Traces of powers of H for a Kitaev–Γ model on a triangle

Each site has a spin ½ with Pauli matrices X, Y, Z, and a string is a product of these. From symmetries and four moments of the spectrum, bound the lowest eigenvalue E₀ of
  (a) H = −Y₁Y₂ − X₁X₃ − Z₂Z₃ + 2X₁Z₂ + 2Z₁X₂ + 2Y₁Z₃ + 2Z₁Y₃ + 2X₂Y₃ + 2Y₂X₃
  (b) H = 2X₁X₂ + 2Z₁Z₃ + 2Y₂Y₃ + Y₁Z₂ + Z₁Y₂ + X₁Y₃ + Y₁X₃ + X₂Z₃ + Z₂X₃

Bounds are rounded outwards (lower ones down, upper ones up). Percentages come from the rounded numbers as printed.

(a) Let τ be the trace divided by 8, which picks out the constant term. Then τ(H) = 0 and τ(H²) = 1 + 1 + 1 + 4 + 4 + 4 + 4 + 4 + 4 = 27. The commuting pairs give
  2(−Y₁Y₂)(2X₁Z₂) = −4Z₁X₂
  2(−Y₁Y₂)(2Z₁X₂) = −4X₁Z₂
  2(−Y₁Y₂)(2Y₁Z₃) = −4Y₂Z₃
  2(−Y₁Y₂)(2Y₂X₃) = −4Y₁X₃
  2(−X₁X₃)(2X₁Z₂) = −4Z₂X₃
  2(−X₁X₃)(2Y₁Z₃) = −4Z₁Y₃
  2(−X₁X₃)(2Z₁Y₃) = −4Y₁Z₃
  2(−X₁X₃)(2Y₂X₃) = −4X₁Y₂
  2(−Z₂Z₃)(2X₁Z₂) = −4X₁Z₃
  2(−Z₂Z₃)(2Y₁Z₃) = −4Y₁Z₂
  2(−Z₂Z₃)(2X₂Y₃) = −4Y₂X₃
  2(−Z₂Z₃)(2Y₂X₃) = −4X₂Y₃
  2(2X₁Z₂)(2Z₁X₂) = 8Y₁Y₂
  2(2Z₁X₂)(2Z₁Y₃) = 8X₂Y₃
  2(2Z₁X₂)(2X₂Y₃) = 8Z₁Y₃
  2(2Y₁Z₃)(2Z₁Y₃) = 8X₁X₃
  2(2Z₁Y₃)(2X₂Y₃) = 8Z₁X₂
  2(2X₂Y₃)(2Y₂X₃) = 8Z₂Z₃
so H² = 27 + 4Z₁X₂ − 4X₁Z₂ − 4Y₂Z₃ − 4Y₁X₃ − 4Z₂X₃ + 4Z₁Y₃ − 4Y₁Z₃ − 4X₁Y₂ − 4X₁Z₃ − 4Y₁Z₂ − 4Y₂X₃ + 4X₂Y₃ + 8Y₁Y₂ + 8X₁X₃ + 8Z₂Z₃. Pairing equal strings, τ(H³) = −8 − 8 − 8 + 2·(−4) + 2·4 + 2·(−4) + 2·4 + 2·4 + 2·(−4) = −24 and τ(H⁴) = 27² + 4² + 4² + 4² + 4² + 4² + 4² + 4² + 4² + 4² + 4² + 4² + 4² + 8² + 8² + 8² = 1113.

By Samuelson's inequality, a value taken by a fraction w of a list is within √(variance·(1/w − 1)) of its mean. With w = 1/8, E₀ ≥ −√(27·7) = −3√21 ≥ −13.7478. But every term has an even number of spins and the number of sites is odd, so by Kramers' theorem every level is at least double. Then w = 1/4 and E₀ ≥ −9.

The same inequality holds for the spectrum of (H − 2)². For (H − a)², the mean is τ(H²) + a² and the variance is τ(H⁴) − τ(H²)² − 4aτ(H³) + 4a²τ(H²). Here the mean is 27 + 4 = 31 and the variance is 1113 − 729 + 192 + 432 = 1008. So (E₀ − 2)² ≤ 31 + √(1008·3) = 31 + 12√21, and E₀ ≥ −7.2732.

The best mixed state proportional to (H − b)² has as its energy the lower root of τ(H²)x² − τ(H³)x − τ(H²)². From 27x² + 24x − 729 = 0, E₀ ≤ −5.6595. To do better, take the state (unnormalized, with Z = 1 on ↑):
  5|↑↑↑⟩ + (−1 − i)|↑↑↓⟩ + (−1 − i)|↑↓↑⟩ − 3i|↑↓↓⟩ + (−3 − 3i)|↓↑↑⟩ + (2 − i)|↓↑↓⟩ + (−2 − i)|↓↓↑⟩ on sites 1, 2 and 3, with ⟨X₁Z₂⟩ = ⟨Y₁Z₃⟩ = ⟨Y₂X₃⟩ = −19/33, ⟨X₁X₃⟩ = ⟨Y₁Y₂⟩ = ⟨Z₂Z₃⟩ = 19/33, ⟨Z₁X₂⟩ = ⟨Z₁Y₃⟩ = ⟨X₂Y₃⟩ = −1/3
This gives ⟨H⟩ = −19/33 − 19/33 − 19/33 + 2·(−19/33) + 2·(−1/3) + 2·(−19/33) + 2·(−1/3) + 2·(−1/3) + 2·(−19/33) = −79/11 ≤ −7.1818.

Hence −7.2732 ≤ E₀ ≤ −7.1818, a gap of 1.3% of the trial energy's depth below the spectrum's mean (at 0). Numerically (uncertified) E₀ ≈ −7.1962, so the lower bound has 84% of the slack.

(b) Here τ(H²) = 4 + 4 + 4 + 1 + 1 + 1 + 1 + 1 + 1 = 18. The commuting pairs give
  2(2X₁X₂)(Y₁Z₂) = 4Z₁Y₂
  2(2X₁X₂)(Z₁Y₂) = 4Y₁Z₂
  2(2X₁X₂)(X₁Y₃) = 4X₂Y₃
  2(2X₁X₂)(X₂Z₃) = 4X₁Z₃
  2(2Z₁Z₃)(Z₁Y₂) = 4Y₂Z₃
  2(2Z₁Z₃)(X₁Y₃) = 4Y₁X₃
  2(2Z₁Z₃)(Y₁X₃) = 4X₁Y₃
  2(2Z₁Z₃)(X₂Z₃) = 4Z₁X₂
  2(2Y₂Y₃)(Z₁Y₂) = 4Z₁Y₃
  2(2Y₂Y₃)(X₁Y₃) = 4X₁Y₂
  2(2Y₂Y₃)(X₂Z₃) = 4Z₂X₃
  2(2Y₂Y₃)(Z₂X₃) = 4X₂Z₃
  2(Y₁Z₂)(Z₁Y₂) = 2X₁X₂
  2(Y₁Z₂)(Y₁X₃) = 2Z₂X₃
  2(Y₁Z₂)(Z₂X₃) = 2Y₁X₃
  2(X₁Y₃)(Y₁X₃) = 2Z₁Z₃
  2(Y₁X₃)(Z₂X₃) = 2Y₁Z₂
  2(X₂Z₃)(Z₂X₃) = 2Y₂Y₃
so H² = 18 + 4Z₁Y₂ + 6Y₁Z₂ + 4X₂Y₃ + 4X₁Z₃ + 4Y₂Z₃ + 6Y₁X₃ + 4X₁Y₃ + 4Z₁X₂ + 4Z₁Y₃ + 4X₁Y₂ + 6Z₂X₃ + 4X₂Z₃ + 2X₁X₂ + 2Z₁Z₃ + 2Y₂Y₃. Pairing equal strings, τ(H³) = 2·2 + 2·2 + 2·2 + 6 + 4 + 4 + 6 + 4 + 6 = 42 and τ(H⁴) = 18² + 4² + 6² + 4² + 4² + 4² + 6² + 4² + 4² + 4² + 4² + 6² + 4² + 2² + 2² + 2² = 588.

With w = 1/8, E₀ ≥ −√(18·7) = −3√14 ≥ −11.2250. Again every level is at least double. Then w = 1/4 and E₀ ≥ −3√6 ≥ −7.3485.

The same inequality holds for the spectrum of (H − 5/2)². Here the mean is 18 + 25/4 = 97/4 and the variance is 588 − 324 − 420 + 450 = 294. So (E₀ − 5/2)² ≤ 97/4 + √(294·3) = 97/4 + 21√2, and E₀ ≥ −4.845.

From 18x² − 42x − 324 = 0, E₀ ≤ −3.2334. To do better, take these blocks side by side:
  3|↑↑⟩ − 2i|↑↓⟩ + 7|↓↑⟩ − 3i|↓↓⟩ on sites 1 and 3, with ⟨X₁⟩ = 54/71, ⟨Y₁⟩ = ⟨X₃⟩ = 0, ⟨Z₁⟩ = −45/71, ⟨Y₃⟩ = −54/71, ⟨Z₃⟩ = 45/71, ⟨X₁Y₃⟩ = −46/71, ⟨Y₁X₃⟩ = 10/71, ⟨Z₁Z₃⟩ = −35/71
  3|↑⟩ + (−2 + 2i)|↓⟩ on site 2, with ⟨X₂⟩ = −12/17, ⟨Y₂⟩ = 12/17, ⟨Z₂⟩ = 1/17
A term's mean is the product of its parts' means in the blocks. This gives ⟨H⟩ = 2·(54/71)·(−12/17) + 2·(−35/71) + 2·(12/17)·(−54/71) + (−45/71)·(12/17) − 46/71 + 10/71 + (−12/17)·(45/71) = −322/71 ≤ −4.5352.

Hence −4.845 ≤ E₀ ≤ −4.5352, a gap of 6.8% of the trial energy's depth below the spectrum's mean (at 0). Numerically E₀ ≈ −4.5678, so the lower bound has 89% of the slack.